Is there a gap in a qubit chain with the moves 010 ↔ 100 and 011 ↔ 101?

Each site of an infinite chain has the states |0⟩, |1⟩, and H = Σhᵢ, where hᵢ acts on 3 consecutive sites as P₁ + P₂ + P₃, with orthogonal projectors on
P₁: |010⟩ − 2|100⟩
P₂: 2|011⟩ − |101⟩
P₃: the span of |001⟩, |110⟩
Bound Δ, the infimum of the positive spectrum over all finite defects and domain walls between zero-energy states.

All bounds are rounded outwards (lower ones down, upper ones up). The percentage width comes from the printed bounds, as does the percentage after “at least”, which is rounded down.

The moves conserve the count N(1). Up to period 3, the repeating patterns on which no term acts are 0 and 1.

Upper bounds. H maps a finite defect in such patterns only to other shapes and positions of it, and any positive level among these is at least Δ (z is the Bloch phase per step, tried at ±1). A search of hundreds of defects for low levels gave this example:
- …000 1 000… only hops, in steps of 1. On it 5H = 10 − 2z − 2z⁻¹. At z = 1 this is 6/5.

On 4 sites, h₁+h₂ splits the strings on which it acts into connected classes:
0001 (and 1 more with this spectrum): 1
0010 0100 1000 (and 1 more with this spectrum): [[6,−2,0], [−2,5,−2], [0,−2,4]]/5, eigenvalues 2/5, 1, 8/5
0011 0101 1001 (and 1 more with this spectrum): [[9,−2,0], [−2,2,−2], [0,−2,9]]/5, eigenvalues 1/5, 9/5, 2

On 5 sites, h₁+h₂+h₃ has these classes:
00001 (and 1 more with this spectrum): 1
00010 00100 01000 10000 (and 1 more with this spectrum): [[6,−2,0,0], [−2,10,−2,0], [0,−2,5,−2], [0,0,−2,4]]/5, characteristic polynomial (x − 1)(25x³ − 100x² + 112x − 32), eigenvalues 0.439, 1, 1.28, 2.28
00011 00101 01001 10001 (and 1 more with this spectrum): [[9,−2,0,0], [−2,7,−2,0], [0,−2,10,−2], [0,0,−2,9]]/5, characteristic polynomial (x − 1)(x − 2)(5x² − 20x + 19), eigenvalues 1, (10 − √5)/5, 2, (10 + √5)/5
00110 01010 01100 10010 10100 11000 (and 1 more with this spectrum): [[14,−2,0,0,0,0], [−2,3,−2,−2,0,0], [0,−2,13,0,−2,0], [0,−2,0,10,−2,0], [0,0,−2,−2,6,−2], [0,0,0,0,−2,9]]/5, eigenvalues 0.324, 0.882, 1.90, 2.19, …

A short certificate, checked exactly, is M = 0.1{h₁,h₂} + 0.6{h₂,h₃} + 0.3{h₃,h₄} + 0.55{h₁,h₃} + 0.45{h₂,h₄} + {h₁,h₄} + ΣᵢΣ_P aᵢ(P) Pᵢ ≥ 0, where h = ΣP:
projector | a₁, a₂, a₃, a₄ | 1 − Σa
P₁, P₂ | 0.05, 0.15, 0.2, −0.11 | 0.71
P₃ | 0, 0.3, −0.02, 0.01 | 0.71
The anticommutators have total weight 1 at each distance up to 3, as in H², and farther terms commute and have products ≥ 0. So the translates of M add up to at most H² − 0.71H, and Δ ≥ 0.71.

Lower bounds. Let εₘ be the least nonzero level of m consecutive terms with open ends. Terms more than 2 apart commute, so their products are ≥ 0, and ‖h‖ ≤ 1. Squaring the block and adding its translates, as Knabe did, then gives Δ ≥ (mεₘ − 2²)/(m − 2), which no length below makes positive. More flexibly, a semidefinite program makes Σᵢⱼhᵢhⱼ/(m − |i − j|) − γΣhᵢ/m + Y⊗1 − 1⊗Y ≥ 0 on the block, where Y acts on the excited states of m − 1 terms, within each class of strings that they connect. Over all translates Y cancels and only distant products are missing, so H² ≥ γH and Δ ≥ γ.
m | largest matrix | εₘ ≥ | in the class of | unknowns in Y | γ | seconds
3 | 6 | 0.3239 | 00110 | 26 | 0.511 | 0.03
4 | 10 | 0.4419 | 000010 | 84 | 0.902 | 0.04
5 | 20 | 0.4422 | 0000010 | 282 | 1.19999 | 0.07
6 | 35 | 0.4422 | 00000010 | – | not run | 0.01
7 | 70 | 0.4422 | 000000010 | – | not run | 0.02
8 | 126 | 0.4422 | 0000000010 | – | not run | 0.05
9 | 252 | 0.4422 | 00000000010 | – | not run | 0.2

What mattered at m = 5. Each version of that inequality is limited by a worst block state (uncertified), whose products at distance 0, 1, … add up to about the best γ, in units of its energy. With Y = 0 it has 39, 58, 3, <1, ≈0% of its energy on successive terms (averaged over degenerate states), whereas Y forces equal shares.
version | % of its energy in the leading parts of h | products by distance | γ
Y = 0 | P₁: 47, P₂: 47, P₃: 6 | 1.000, −0.784, 0.125, ≈0, ≈0 | 0.340
no products beyond distance 2 | P₁: 37, P₂: 37, P₃: 26 | 1.000, −0.471, 0.068 | 0.596
full | P₃: 84, P₁: 8, P₂: 8 | 1.000, −0.467, 0.667, ≈0, ≈0 | 1.19999

So 1.19999 ≤ Δ ≤ 6/5, a width of under 0.001% of the upper bound. The level ε₉ ≤ 0.4423, with 37, 58, 5, <1, ≈0, ≈0, ≈0, ≈0, ≈0% of its energy on successive terms (averaged over its degenerate states), lies at least 63% below Δ: the ends put it inside the bulk gap.